Particular solutions in a convex hexagon

The vertices are A(1, 0), B(3, 0), C(4, 2), D(2, 3), E(1, 3) and F(0, 1), anticlockwise. Enclose the lowest eigenvalues of the continuum −∇² with hard walls.

Bounds are rounded outwards (lower ones down, upper ones up), and the relative error ε is rounded up.

In polar coordinates about a corner, with θ = 0 on the next side and continuous across the polygon, write [ν] = J_ν(1.5r) sin νθ. If ν is a multiple of 180°/angle, this vanishes on both adjacent sides. The sum u of the terms below solves −∇²u = 1.5²u exactly, and is fitted to be small on the walls. Every fit starts from an accurate finite-element estimate of the level.

corner | angle | terms | r, θ at (2, 1.4) | value there
A | 135° | 1.9[4/3] − 1.55[8/3] − 1.14[4] | 1.720, 54.5° | 0.737
B | 116.57° | 1.1[1.544] − 1.27[3.088] | 1.720, 62.1° | 0.625
C | 90° | −4.76[2] | 2.088, 43.3° | −2.307
D | 153.43° | 0.58[1.173] − 2.6[2.346] − 4.8[3.519] | 1.600, 90.0° | 1.142
E | 116.57° | −0.27[1.544] − 4.67[3.088] | 1.887, 58.6° | −0.118
F | 108.43° | 1.9[1.660] − 0.09[3.320] | 2.040, 56.3° | 0.924

side | u at its midpoint, corner by corner | proved bound on its size along the side
AB | −0.8516 + 1.6966 − 1.2389 + 0.3975 = 0.0036 | 0.018
BC | −0.8266 − 0.4913 + 1.6638 − 0.3428 = 0.0031 | 0.016
CD | −0.4913 − 0.2935 + 0.9369 − 0.1569 = −0.0048 | 0.015
DE | 0.401 − 0.305 − 0.279 + 0.205 = 0.022 | 0.027
EF | 0.999 + 0.363 + 0.146 − 1.515 = −0.007 | 0.027
FA | 0.3852 + 0.8298 + 0.2117 − 1.4264 = 0.0003 | 0.0086

On the disc of radius 1.4 about (2, 1.4), the angular mean of u is 1.003 J₀(1.5r), whose square integrates to 1.003²π×1.4²(J₀² + J₁²), with J₀ = 0.167 and J₁ = 0.568 at the rim. So ‖u‖ ≥ 1.47. Then ε = (wall maximum)√area/‖u‖ ≤ 0.027√8.5/1.47 ≤ 0.054, and Moler–Payne puts a level between 1.5²/(1 ± ε), in [2.13, 2.38]. It is λ₁, since finite elements prove λ₂ ≥ 5.24. Longer sums, with the wavenumber refitted, give:

terms | relative error ε | lower | upper | time
16 | 0.040 | 2.16 | 2.35 | 0.2 s
24 | 0.00028 | 2.2522 | 2.2536 | 0.2 s
32 | 1.5×10⁻⁵ | 2.252833 | 2.252901 | 0.3 s
40 | 2.4×10⁻⁶ | 2.252861 | 2.252873 | 0.3 s
48 | 1.8×10⁻⁷ | 2.25286657 | 2.25286740 | 0.4 s

With one corner left out and all 32 terms placed at the others, ε is 0.018 without D (ν = 1.173), 0.017 without A (ν = 4/3), 0.011 without B (ν = 1.544), 0.0082 without E (ν = 1.544), 0.0050 without F (ν = 1.660) and 0.00014 without C (ν = 2).

Higher levels are enclosed in the same way, and numbered by finite-element bounds on their neighbours.

level | the one before ≤ | the next ≥ | ε, 48 terms | enclosure
2 | 2.26 | 5.98 | 2.6×10⁻⁷ | 5.2882899 to 5.2882928
3 | 5.29 | 9.18 | 2.9×10⁻⁷ | 6.0387067 to 6.0387103
4 | 6.04 | 10.3 | 1.7×10⁻⁶ | 9.312200 to 9.312233